Bounding an observable with 2-RDM conditions: 6 electrons in 5 orbitals of the molecule CH₆N₂O (SMILES CNNO) with its N2–N3 bond stretched to 3.25 Å

The molecule CH₆N₂O (SMILES CNNO, with its heavy atoms numbered from the left), with its N2–N3 bond stretched from 1.40 to 3.25 Å. Bond lengths in Å: N3–H9 1.03. We keep 6 electrons in 5 localized RHF/cc-pVDZ orbitals, and freeze the other 28. Filled in the mean field: 1 = σ(N3–H9), 2 = sp(N3), 3 = σ(N2–N3). Empty: 4 = σ*(N2–N3), 5 = σ*(N3–H9).

H = Σ h_pq E_pq + ½ Σ (pq|rs)(E_pq E_rs − δ_qr E_ps), where E_pq = a_p†a_q + b_p†b_q, and a and b annihilate up and down electrons. Our bounds are for this finite model, defined by these rounded integrals, with h_pq = h_qp, (pq|rs) = (qp|rs) = (rs|pq) and all others zero. Repulsion integrals under 8 were replaced by their mean field. All energies are in millihartree.
h11 = −3354, h22 = −3202, h33 = −2140, h44 = −2006, h55 = −2240, h12 = −244, h13 = −3, h15 = −457, h23 = −36, h24 = 23, h25 = −24, h34 = 776, h35 = −4, h45 = −4
(11|11) = 794, (11|22) = 506, (11|33) = 368, (11|44) = 352, (11|55) = 680, (22|22) = 790, (22|33) = 403, (22|44) = 393, (22|55) = 485, (33|33) = 395, (33|44) = 405, (33|55) = 336, (44|44) = 432, (44|55) = 323, (55|55) = 652
(12|12) = 21, (13|13) = 27, (14|14) = 22, (15|15) = 167, (23|23) = 45, (24|24) = 43, (25|25) = 36, (34|34) = 217, (35|35) = 13, (45|45) = 13
(11|12) = 21, (11|13) = −8, (11|15) = 63, (11|25) = 48, (11|34) = −196, (11|35) = 11, (22|12) = 14, (22|15) = 140, (22|25) = −41, (22|34) = −216, (22|35) = −9, (22|45) = 14, (33|12) = 14, (33|13) = 8, (33|15) = 73, (33|23) = 11, (33|24) = −11, (33|34) = −20, (44|12) = 13, (44|15) = 76, (44|23) = 8, (44|24) = −10, (44|34) = 10, (55|12) = 8, (55|13) = −10, (55|15) = 15, (55|25) = 37, (55|34) = −171, (55|35) = 9
(12|15) = 22, (12|25) = 18, (12|34) = −12, (13|14) = −24, (13|23) = 19, (13|24) = −19, (13|35) = 13, (13|45) = −15, (14|23) = −18, (14|24) = 17, (14|35) = −13, (14|45) = 15, (15|25) = −16, (15|34) = −63, (23|24) = −44, (23|35) = 9, (23|45) = −10, (24|35) = −9, (24|45) = 10, (35|45) = −12

We want two-sided bounds on A = m3n5, a charge correlation of σ(N2–N3) and σ*(N3–H9), in the lowest singlet. Which conditions matter for it? The variational 2-RDM (two-electron reduced density matrix) lower bound, or bootstrap, is a semidefinite program. Its unknowns are the one- and two-body moments (expectation values), and it minimizes ⟨H⟩ under conditions that the true state meets. The moments that it finds, the minimizer, need not be those of any state. They can be taken real, and averaged over spin rotations. We start with the sum rules ⟨N⟩ = 6, ⟨E_pq N⟩ = 6⟨E_pq⟩ and ⟨S²⟩ = 0, and with ⟨O†O⟩ ≥ 0 for every O that removes two electrons (the P condition), adds two (Q) or moves one (G). To bound A, we minimize ⟨A⟩ or ⟨−A⟩ instead, with the ceiling ⟨H⟩ ≤ −10647.38, which is just above the energy of the trial state. At each step we try further conditions, going on to larger ones, up to a limit, if none gains much. We shortlist them by their results, and from that list keep the cheapest that narrows the range at least nine tenths as much as the best. Tables also give the gain in the energy bound.

For orbital 1, say, α1 = a1†a1, β1 = b1†b1, α1′ = 1 − α1, n1 = E11, m1 = 2 − n1, S1 is its spin, and z1 and d1 project on zero and double occupation. A configuration lists the number of electrons in each orbital. We compare with a trial state, here the lowest singlet eigenvector, at −10647.384. Its main configurations, with their weights rounded down, are 22200 71.0%, 22020 27.2%, 02202 0.59%, 22110 0.26%, 02022 0.25%, 12111 0.18%. Numbers are computed in floating point unless they are called proved. Proved bounds are rounded outwards. Unproved energies and gains can be off by 1 in their last digit, as we round them so that they add up. Working uses the printed numbers, an expectation value given without working uses the unrounded moments, and a 0 may be a small number rounded.

The trial state has ⟨A⟩ = 0.0150. Adding λA to H, made Hermitian, would change its energy by λ⟨A⟩ − ½χλ² to second order, with χ = 0.0596 per hartree. So actual states with a small extra energy g can shift ⟨A⟩ by about √(2χg). P, Q and G bound the energy by −10649.595, which is g = 2.215 below the ceiling, and that suggests a range of ±0.0162. Diagonalizing H + λA for all λ shows that actual singlet states within that g shift it by −0.0117 and +0.0212 at most.

Step 1. The range is 0.0009 to 0.0639, a width of 0.0630. We always look at the end that is further from the trial state's value. Here that is the upper end, the minimizer of ⟨−A⟩. We show a few of the moments, rounded, in units of 10⁻⁴. We mostly pick ones that differ a lot from the trial state's, or that A or a test below depends on.
moment | meaning | trial state | minimizer
d4 | σ*(N2–N3) doubly occupied | 2769 | 2765
m3n5 | holes in σ(N2–N3) times electrons in σ*(N3–H9) | 150 | 639
n4n5 | electrons in σ*(N2–N3) times electrons in σ*(N3–H9) | 145 | 646
E21 | an electron from σ(N3–H9) to sp(N3) | 47 | 95
E54 | an electron from σ*(N2–N3) to σ*(N3–H9) | −159 | −218
E51² | a pair from σ(N3–H9) to σ*(N3–H9) | −1832 | −2314
E43E53 | electrons from σ(N2–N3) to σ*(N2–N3) and from σ(N2–N3) to σ*(N3–H9) | 258 | 323
Against the trial state, the minimizer changes the terms of H that move no electrons by +13.51. Among the others, it saves most on moving a pair from σ(N3–H9) to σ*(N3–H9) (−8.05).
With K = n4 + n5 electrons excited, ⟨K(K − 1)⟩/⟨K⟩ would be 1 for double excitations alone. It is 1.03 in the trial state and 1.20 in the minimizer, whose excitations come in larger bunches.

In the first two steps we search separately for broken equations ⟨[H, E_pq]⟩ = 0, and may reserve a numbered test for one of them, even if other kinds of test promise more. To find the other numbered tests, we scan thousands of simple inequalities at the minimizer, and pick a few that it breaks, favouring short ones with a large estimated gain.

(1) An eigenstate's energy doesn't change to first order when σ*(N2–N3) is rotated into σ*(N3–H9), so ⟨[H, E54]⟩ = 0. We write out the commutator's largest terms, with the moments as plain numbers, and add the others last.
⟨[H, E54]⟩ = ⟨24 n4 + 534 E54 − 204 E43E53 − 204 E53E34 + 69 E54m3 − 83 n4E54 − 20 E32n4 + …⟩ = 24(0.5604) + 534(−0.0218) − 204(0.0323) − 204(−0.0205) + 69(−0.0439) − 83(−0.0216) − 20(0.0518) + (−1.31) ≈ −4.18, which is impossible.

Erdahl's T2 condition is ⟨O†O + OO†⟩ ≥ 0 for any sum O of products of a creator followed by two annihilators. The three-body terms cancel.
(2) This tests the amplitude for moving a pair from σ(N2–N3) to σ*(N2–N3) with the T2 operators u = E54a4 and v = E53a3, writing (u,v) for ⟨u†v + vu†⟩.
(u,u) = ⟨½ n5 + d4 − ½ n4n5⟩ = ½(367) + 2765 − ½(646) = 2625.5
(v,v) = ⟨1 − m3 − ½ n5 + z3 + ½ m3n5⟩ = 10000 − 5580 − ½(367) + 2759 + ½(639) = 7315
(u,v) = ⟨½ E43²⟩ = ½(−8878) = −4439
For O = 5u + 3v, (O,O) = 25(2625.5) + 9(7315) + 30(−4439) = −1697.5, which is impossible. The trial state gives 1167.

(3) This tests the amplitude for moving a pair from σ(N2–N3) to σ*(N2–N3) with the T2 operators u = b4†a3a5 and v = b3†a4a5.
(u,u) = ⟨α3β4′α5 + α3′β4α5′⟩ = ⟨½ n5 + ¼ m3n4 − ¼ m3n5 − ¼ n4n5 + ⅓ S3·S4 + ⅓ S3·S5 + ⅓ S4·S5⟩ = ½(367) + ¼(11092) − ¼(639) − ¼(646) + ⅓(−24) + ⅓(2) + ⅓(−21) ≈ 2621
(v,v) = ⟨β3′α4α5 + β3α4′α5′⟩ = ⟨1 − ½ m3 − ½ n4 − ½ n5 + ¼ m3n4 + ¼ m3n5 + ¼ n4n5 + ⅓ S3·S4 + ⅓ S3·S5 + ⅓ S4·S5⟩ = 10000 − ½(5580) − ½(5604) − ½(367) + ¼(11092) + ¼(639) + ¼(646) + ⅓(−24) + ⅓(2) + ⅓(−21) ≈ 7304
(u,v) = ⟨−a4†b4†b3a3⟩ = ⟨−½ E43²⟩ = −½(−8878) = 4439
For O = 5u − 3v, (O,O) = 25(2621) + 9(7304) − 30(4439) = −1909, which is impossible. The trial state gives 902.

T1 is like T2, but for products of three annihilators. Braces limit O to some orbitals. Three sets in braces give the orbitals for each of O's three factors. Doublet or quartet limits O to that spin. We can ask that a few orbitals have a positive reduced density matrix, with only the electron numbers and spins that the other orbitals can complete. Its higher moments are new unknowns, shared with any other condition on those orbitals. The Brillouin conditions are ⟨[H, E_pq]⟩ = 0, which holds in any eigenstate.
A condition's cost is its number of Lagrange multipliers: one for an equation or inequality, and r(r + 1)/2 for each spin block with r rows, which makes 1000 for P, Q and G.
To search for good orbitals for a type of condition, we estimate the gains of many choices for the end that we look at, solve with up to three of the most promising, and list the best for that end. Other candidates may just take the orbitals of a numbered test. In all we solve with 13 conditions, and list 10.
condition | cost | energy gain | least ⟨A⟩ | greatest ⟨A⟩ | width
(3) alone | 1 | 0.000 | 0.0009 | 0.0554 | 0.0545
(2) alone | 1 | 0.000 | 0.0009 | 0.0588 | 0.0579
(1) alone | 1 | 0.000 | 0.0014 | 0.0636 | 0.0622
T1 on {1,2} | 3 | 0.000 | 0.0009 | 0.0639 | 0.0630
Brillouin conditions | 10 | 0.000 | 0.0015 | 0.0635 | 0.0620
doublet T2 on {1,5}†{3,4}{3,4} | 36 | 0.361 | 0.0009 | 0.0463 | 0.0454
T2 on {1,5}†{3,4}{3,4} | 39 | 0.361 | 0.0009 | 0.0463 | 0.0454
T2 on {3,4}†{5}{3,4} | 46 | 0.000 | 0.0009 | 0.0544 | 0.0535
quartet T1 | 55 | 0.000 | 0.0009 | 0.0639 | 0.0630
density matrix of {3,4,5} | 91 | 0.055 | 0.0015 | 0.0482 | 0.0467
The Brillouin conditions close 0% of the energy gap, and 2% of the range. We keep doublet T2 on {1,5}†{3,4}{3,4}.

Step 2. We look at the upper end, the minimizer of ⟨−A⟩.
moment | meaning | trial state | minimizer
m1n5 | holes in σ(N3–H9) times electrons in σ*(N3–H9) | 379 | 506
m3n5 | holes in σ(N2–N3) times electrons in σ*(N3–H9) | 150 | 463
n4n5 | electrons in σ*(N2–N3) times electrons in σ*(N3–H9) | 145 | 454
E54 | an electron from σ*(N2–N3) to σ*(N3–H9) | −159 | −371
E51² | a pair from σ(N3–H9) to σ*(N3–H9) | −1832 | −2084

T2′ extends T2 by letting each of its two squares add its own single annihilators, on any of the same orbitals, to O.
(4) This tests the amplitude for moving an electron from σ*(N2–N3) to σ*(N3–H9) with the T2′ operators u = E45a1, v = E31a1 and w = m3a1.
(u,u) = ⟨n5 + ½ m1n4 − ½ m1n5 − ½ n4n5 − 2 S4·S5⟩ = 315 + ½(375) − ½(506) − ½(454) − 2(−23) = 68.5
(v,v) = ⟨½ m3 + z1 − ½ m1m3⟩ = ½(5737) + 111 − ½(366) = 2796.5
(w,w) = ⟨m3 + 2 z3⟩ = 5737 + 2(2831) = 11399
(u,v) = ⟨½ E31E54⟩ = ½(635) = 317.5
(u,w) = ⟨E54m3⟩ = −737
(v,w) = ⟨½ m3E31 + ½ E31m1⟩ = ½(−78) + ½(10) = −34
For O = 17u − 2v + w, (O,O) = 289(68.5) + 4(2796.5) + 11399 − 68(317.5) + 34(−737) − 4(−34) = −4130.5, which is impossible. The trial state gives 12424.

We solve with 10 conditions, and list 5.
condition | cost | energy gain | least ⟨A⟩ | greatest ⟨A⟩ | width
Brillouin conditions | 10 | 0.027 | 0.0015 | 0.0429 | 0.0414
density matrix of {1,2,5} | 91 | 0.508 | 0.0013 | 0.0418 | 0.0405
(4) for every choice of orbitals | 120 | 0.000 | 0.0009 | 0.0459 | 0.0450
T2 on {1,2}†{3,4}{3,4,5} | 157 | 0.008 | 0.0009 | 0.0440 | 0.0431
quartet T2 on {1,4,5}†{1,4,5}{3,4,5} | 171 | 0.451 | 0.0011 | 0.0428 | 0.0417
We keep the density matrix of {1,2,5}.

Step 3. We look at the upper end, the minimizer of ⟨−A⟩.
moment | meaning | trial state | minimizer
d5 | σ*(N3–H9) doubly occupied | 99 | 134
m3n4 | holes in σ(N2–N3) times electrons in σ*(N2–N3) | 11101 | 11368
m3n5 | holes in σ(N2–N3) times electrons in σ*(N3–H9) | 150 | 418
n4n5 | electrons in σ*(N2–N3) times electrons in σ*(N3–H9) | 145 | 397
E51² | a pair from σ(N3–H9) to σ*(N3–H9) | −1832 | −2012

(5) This tests the amplitude for moving an electron from σ*(N2–N3) to σ*(N3–H9) with the T1 operators u = a3a4b5, v = a1a4b4 and w = a3a5b5.
(u,u) = ⟨α3α4β5 + α3′α4′β5′⟩ = ⟨½ m3 − ¼ m3n4 − ¼ m3n5 + ¼ n4n5 + ⅓ S3·S4 − ⅓ S3·S5 − ⅓ S4·S5⟩ = 15
(v,v) = ⟨α1α4β4 + α1′α4′β4′⟩ = ⟨½ m1 + d4 − ½ m1n4⟩ = 2794
(w,w) = ⟨α3α5β5 + α3′α5′β5′⟩ = ⟨½ m3 + d5 − ½ m3n5⟩ = 2788
(u,v) = ⟨a3†b5†b4a1⟩ = ⟨⅓ E31E54 + ⅙ E51E34⟩ = 159
(u,w) = ⟨−a5†a4α3′ + a5†a4β5⟩ = ⟨½ E54n5 − ⅙ E54m3 − ⅙ E53E34⟩ = 179
(v,w) = 0
For O = 18u − v − w, (O,O) = 324(15) + 2794 + 2788 − 36(159) − 36(179) + 2(0) = −1726, which is impossible. The trial state gives 2533.

(6) This tests the amplitude for moving an electron from σ*(N2–N3) to σ*(N3–H9) with the T2 operators u = b5†a1a5, v = b4†a3a5 and w = b5†a1a4.
(u,u) = ⟨α1α5β5′ + α1′α5′β5⟩ = ⟨½ n5 − d5 + ⅔ S1·S5⟩ = 13
(v,v) = ⟨α3β4′α5 + α3′β4α5′⟩ = ⟨½ n5 + ¼ m3n4 − ¼ m3n5 − ¼ n4n5 + ⅓ S3·S4 + ⅓ S3·S5 + ⅓ S4·S5⟩ = 2771
(w,w) = ⟨α1α4β5′ + α1′α4′β5⟩ = ⟨½ n4 − ¼ m1n4 + ¼ m1n5 − ¼ n4n5 + ⅓ S1·S4 + ⅓ S1·S5 + ⅓ S4·S5⟩ = 2803
(u,v) = ⟨−a3†b5†b4a1⟩ = ⟨−⅓ E31E54 − ⅙ E51E34⟩ = −159
(u,w) = ⟨a5†a4 − a5†a4α1′ − a5†a4β5⟩ = ⟨½ E54 − ½ E54n5 − ⅙ E54m1 − ⅙ E51E14⟩ = −179
(v,w) = 0
For O = 19u + v + w, (O,O) = 361(13) + 2771 + 2803 + 38(−159) + 38(−179) + 2(0) = −2577, which is impossible. The trial state gives 2502.

The stability condition is ⟨[O†, [H, O]]⟩ ≥ 0 for every combination O of the E_pq, which keeps N and S and so can't lower the energy.
We solve with 24 conditions, and list 10. From a long list like this one we also drop some at random, but never the best of all for that end.
condition | cost | energy gain | least ⟨A⟩ | greatest ⟨A⟩ | width
(5) with any coefficients | 6 | 0.015 | 0.0013 | 0.0410 | 0.0397
Brillouin conditions | 10 | 0.068 | 0.0017 | 0.0371 | 0.0354
T2 on {4,5} | 39 | 0.003 | 0.0013 | 0.0417 | 0.0404
T2 on {4,5}†{5}{1,3} | 46 | 0.116 | 0.0013 | 0.0402 | 0.0389
(5) for every choice of orbitals | 120 | 0.008 | 0.0013 | 0.0411 | 0.0398
T2 on {4,5}†{1,3}{4,5} | 172 | 0.144 | 0.0013 | 0.0397 | 0.0384
T1 on {1,3,4,5} | 220 | 0.379 | 0.0014 | 0.0338 | 0.0324
stability condition | 325 | 0.000 | 0.0013 | 0.0418 | 0.0405
quartet T2 on {1,2,3,4,5}†{1,4,5}{3,4,5} | 465 | 0.764 | 0.0019 | 0.0293 | 0.0274
density matrix of {1,3,4,5} | 475 | 0.953 | 0.0086 | 0.0237 | 0.0151
We keep the density matrix of {1,3,4,5}.

Step 4. We look at the upper end, the minimizer of ⟨−A⟩. The unit is now 10⁻⁵.
moment | meaning | trial state | minimizer
m3n4 | holes in σ(N2–N3) times electrons in σ*(N2–N3) | 111008 | 112144
m3n5 | holes in σ(N2–N3) times electrons in σ*(N3–H9) | 1498 | 2367
n4n5 | electrons in σ*(N2–N3) times electrons in σ*(N3–H9) | 1451 | 2316
E51² | a pair from σ(N3–H9) to σ*(N3–H9) | −18317 | −19469
E43n4 | an electron from σ(N2–N3) to σ*(N2–N3), times electrons in σ*(N2–N3) | −3901 | −4035

(7) This tests the amplitude for moving an electron from sp(N3) to σ*(N2–N3) with the T1 operators u = a3a4b4, v = a3b3a4 and w = a2a3b4.
(u,u) = ⟨α3α4β4 + α3′α4′β4′⟩ = ⟨½ m3 + d4 − ½ m3n4⟩ = 72
(v,v) = ⟨α3β3α4 + α3′β3′α4′⟩ = ⟨½ n4 + z3 − ½ m3n4⟩ = 131
(w,w) = ⟨α2α3β4 + α2′α3′β4′⟩ = ⟨½ n4 + ¼ m2m3 − ¼ m2n4 − ¼ m3n4 + ⅓ S2·S3 − ⅓ S2·S4 − ⅓ S3·S4⟩ = 274
(u,v) = ⟨b4†b3α3′ − b4†b3α4⟩ = ⟨−½ E43n4 + ½ E43m3⟩ = 79
(u,w) = ⟨a4†a2α3′ − a4†a2β4⟩ = ⟨−½ E42n4 + ⅙ E42m3 + ⅙ E43E32⟩ = −120
(v,w) = ⟨a4†b3†b4a2⟩ = ⟨⅙ E32n4 + ⅓ E42E34⟩ = −36
For O = 6u − 3v + 2w, (O,O) = 36(72) + 9(131) + 4(274) − 36(79) + 24(−120) − 12(−36) = −425, which is impossible. The trial state gives 793.

We solve with 16 conditions, and list 10.
condition | cost | energy gain | least ⟨A⟩ | greatest ⟨A⟩ | width
(7) with any coefficients | 6 | 0.006 | 0.0087 | 0.0236 | 0.0149
Brillouin conditions | 10 | 0.024 | 0.0091 | 0.0232 | 0.0141
T1 on {4}{2,3}{3,4} | 16 | 0.018 | 0.0087 | 0.0235 | 0.0148
quartet T2 on {1,2,3} | 45 | 0.000 | 0.0087 | 0.0237 | 0.0150
T1 on {3}{2,3,4}{2,4,5} | 72 | 0.099 | 0.0092 | 0.0226 | 0.0134
T2 on {1,2,5}†{3,4}{3,4} | 84 | 0.001 | 0.0086 | 0.0236 | 0.0150
stability condition | 325 | 0.000 | 0.0086 | 0.0237 | 0.0151
density matrix of {1,2,3,4} | 475 | 0.270 | 0.0111 | 0.0197 | 0.0086
all of T1 | 875 | 0.229 | 0.0106 | 0.0207 | 0.0101
T2 on {1,2,3,4,5}†{3,4}{3,4,5} | 940 | 0.066 | 0.0090 | 0.0228 | 0.0138
We keep the density matrix of {1,2,3,4}.

For comparison, we add whole conditions to P, Q and G in place of ours.
condition | cost | energy gap | width | width with the Brillouin conditions too
all of T1 | 875 | 0.482 | 0.0256 | 0.0249
all of T2′ | 10455 | 0.013 | 0.0042 | 0.0041

For the conditions that we kept, the Lagrange multipliers write A and −A as constants plus terms with nonnegative expectation values (sum-of-squares certificates, too long to print). Rounding them and the trial state, checking in exact arithmetic and rounding the result outwards proves 0.0111 ≤ ⟨A⟩ ≤ 0.0198.